Order of two Bloch levels at H in a body-centred cubic lattice with space group Im3̄m

A particle in the infinite continuum has H = −∇² + V, with

V = 2.5 C₁ − 0.4 C₂
C₁ = cos 2x cos y cos z + cyclic
C₂ = cos(2x + 2y) + cos(2x − 2y) + cyclic

Lengths are in units of a/2π and energies of (2πħ/a)²/2m, for a cube of side a. Reciprocal vectors G = (h, j, l) have integer entries with h + j + l even, and |G|² = h² + j² + l².

At Bloch vector k = (1, 0, 0), sector A is even under (x, y, z) → (−x, y, z), (z, y, x) and (x, −z, −y). Sector B is even under (x, y, −z) and (−x, y, z), and odd under (−y, −x, z). Bound their lowest levels, E_A and E_B, and Δ = E_B − E_A. “+ cyclic” adds the two images, under x → y → z → x, of all the terms before it in its sum.

Bounds are rounded outwards (lower ones down, upper ones up), and each term in a sum's upper bound is rounded up. Percentages, and bounds on Δ for this V, come from the printed numbers.

Term by term V ≥ −(2.5×3 + 0.4×6) = −9.9, and subdividing the cell proves V ≥ v = −4.91.

Sector A has symmetrized waves of kinetic energy 1, 3, 5, …, of which six are needed.

function | kinetic energy t | mean square
f₁ = cos x + cos y + cos z | 1 | 3/2
f₂ = cos x cos y cos z | 3 | 1/8
f₃ = cos 2x cos y + cos 2x cos z + cyclic | 5 | 3/2
f₄ = cos 2x cos 2y cos z + cyclic | 9 | 3/8
f₅ = cos 3x cos y cos z + cyclic | 11 | 3/8
f₆ = cos 3x cos 2y + cos 3x cos 2z + cyclic | 13 | 3/2

C₁f₁ = (3/2) f₂ + (1/2) f₃ + f₄ + (1/2) f₅
C₂f₁ = f₃ + 2 f₄ + f₆
Vf₁ = 3.75 f₂ + 0.85 f₃ + 1.7 f₄ + 1.25 f₅ − 0.4 f₆

So f₁ has energy θ = 1, and squared couplings (after normalization) w₂ = 3.75²/12 = 1.171875, w₃ = 0.85² = 0.7225, w₄ = 1.7²/4 = 0.7225, w₅ = 1.25²/4 = 0.390625 and w₆ = 0.4² = 0.16. W = V − v is nonnegative with mean 4.91 in f₁, so Cauchy–Schwarz gives W ≥ |Wf₁⟩⟨Wf₁|/⟨f₁, Wf₁⟩ (Aronszajn). This rank-one term lifts the lowest level of −∇² + v from −3.91 to at least E, for any E between that and the next level, −1.91, at which Σ w/(t + v − E) ≤ 4.91²/(E + 3.91) − 4.91. At E = −2.07 the left side is 1.171875/0.16 + 0.7225/2.16 + 0.7225/6.16 + 0.390625/8.16 + 0.16/10.16 ≤ 7.325 + 0.335 + 0.118 + 0.048 + 0.016 = 7.842 and the right is at least 8.192, so E_A ≥ −2.07. V averages −0.6 in f₂, so f₁ + u f₂ has energy (1 + 0.625 u + 0.2 u²)/(1 + (1/12) u²), and u = −1.9 gives E_A ≤ 0.42.

Sector B starts at t = 1, 5, 5, …, of which eight are needed.

function | t | mean square
g₁ = cos x − cos y | 1 | 1
g₂ = cos 2x cos y − cos x cos 2y | 5 | 1/2
g₃ = cos 2x cos z − cos 2y cos z | 5 | 1/2
g₄ = cos x cos 2z − cos y cos 2z | 5 | 1/2
g₅ = cos 2x cos y cos 2z − cos x cos 2y cos 2z | 9 | 1/4
g₆ = cos 3x cos y cos z − cos x cos 3y cos z | 11 | 1/4
g₇ = cos 3x cos 2y − cos 2x cos 3y | 13 | 1/2
g₈ = cos 3x cos 2z − cos 3y cos 2z | 13 | 1/2

C₁g₁ = −(1/2) g₃ − (1/2) g₄ + (1/2) g₅ + (1/2) g₆
C₂g₁ = −g₂ + g₄ − 2 g₅ + g₇ + g₈
Vg₁ = 0.4 g₂ − 1.25 g₃ − 1.65 g₄ + 2.05 g₅ + 1.25 g₆ − 0.4 g₇ − 0.4 g₈

Here θ = 1, and w₂ = 0.4²/2 = 0.08, w₃ = 1.25²/2 = 0.78125, w₄ = 1.65²/2 = 1.36125, w₅ = 2.05²/4 = 1.050625, w₆ = 1.25²/4 = 0.390625, w₇ = 0.4²/2 = 0.08 and w₈ = 0.4²/2 = 0.08. Now W has mean 4.91, and E = −0.8 lies between −3.91 and 0.09. The sum is 2.2225/0.89 + 1.050625/4.89 + 0.390625/6.89 + 0.16/8.89 ≤ 2.498 + 0.215 + 0.057 + 0.018 = 2.788, against 4.91²/3.11 − 4.91 ≥ 2.841, so E_B ≥ −0.8. V averages 0 in g₄, so g₁ + u g₄ has energy (1 − 1.65 u + 2.5 u²)/(1 + 0.5 u²), and u = 0.38 gives E_B ≤ 0.69.

So far −1.22 ≤ Δ ≤ 2.76, which leaves the order open. Now let P project on a sector's n functions of least kinetic energy, listed above or not. Ritz's upper bound ignores the rest. Schur's lower bound keeps the couplings to them, but lowers V to −4.91 among them. Aronszajn's lowers W = V + 4.91 ≥ 0 to WP(PWP)⁻¹PW, and also bounds the second level, which Temple's inequality needs.

sector | n | Ritz (upper) | Schur | Aronszajn | Temple | (upper − best lower)/splitting | time
A | 1 | 1.00 | −2.33 | −2.07 | no bound | 1.8×10⁴% | 4 ms
A | 3 | 0.40 | 0.04 | 0.09 | −1.08 | 1804% | 4 ms
A | 7 | 0.203 | 0.189 | 0.190 | 0.112 | 76% | 4 ms
A | 17 | 0.19331 | 0.19279 | 0.19280 | 0.18552 | 3.0% | 4 ms
A | 39 | 0.19286228 | 0.19286206 | 0.19286207 | 0.19285560 | 0.0012% | 6 ms
B | 1 | 1.00 | −1.12 | −0.79 | no bound | 1.0×10⁴% | 4 ms
B | 4 | 0.44 | 0.01 | 0.07 | −0.24 | 2153% | 4 ms
B | 10 | 0.233 | 0.203 | 0.205 | 0.123 | 163% | 4 ms
B | 22 | 0.2110 | 0.2098 | 0.2099 | 0.2036 | 6.4% | 5 ms
B | 51 | 0.2100523 | 0.2100438 | 0.2100440 | 0.2099468 | 0.048% | 8 ms
B | 114 | 0.21004463 | 0.21004461 | 0.21004461 | 0.21004454 | 0.00012% | 22 ms

Hence 0.01718233 ≤ Δ ≤ 0.01718256, and A is lower. Among all the levels at this k (uncertified), E_A is band 1 and E_B is shared by bands 2 and 3.

First-order perturbation theory gives Δ = 0, missing the splitting. Second order gives 1 − 1.171875/2 − 0.7225/4 − 0.7225/8 − 0.390625/10 − 0.16/12 ≈ 0.09073 for A, which is provably too low, by about 594% of |Δ|. For B it gives 1 − 2.2225/4 − 1.050625/8 − 0.390625/10 − 0.16/12 ≈ 0.26065, which is provably too high, by about 295% of |Δ|.

With λV in place of V, the two unrounded second-order sums predict Δ ≈ 0.1699 λ².

λ | predicted | certified Δ
−1 | 0.170 | [0.363, 0.364]
0.25 | 0.0106 | [0.00697, 0.00698]
0.5 | 0.0425 | [0.0164, 0.0165]
1 | 0.170 | [0.0171, 0.0172]
2 | 0.680 | [0.00216, 0.00217]
4 | 2.72 | [−0.000283, −0.000282]

By continuity the two levels cross between λ = 2 and 4.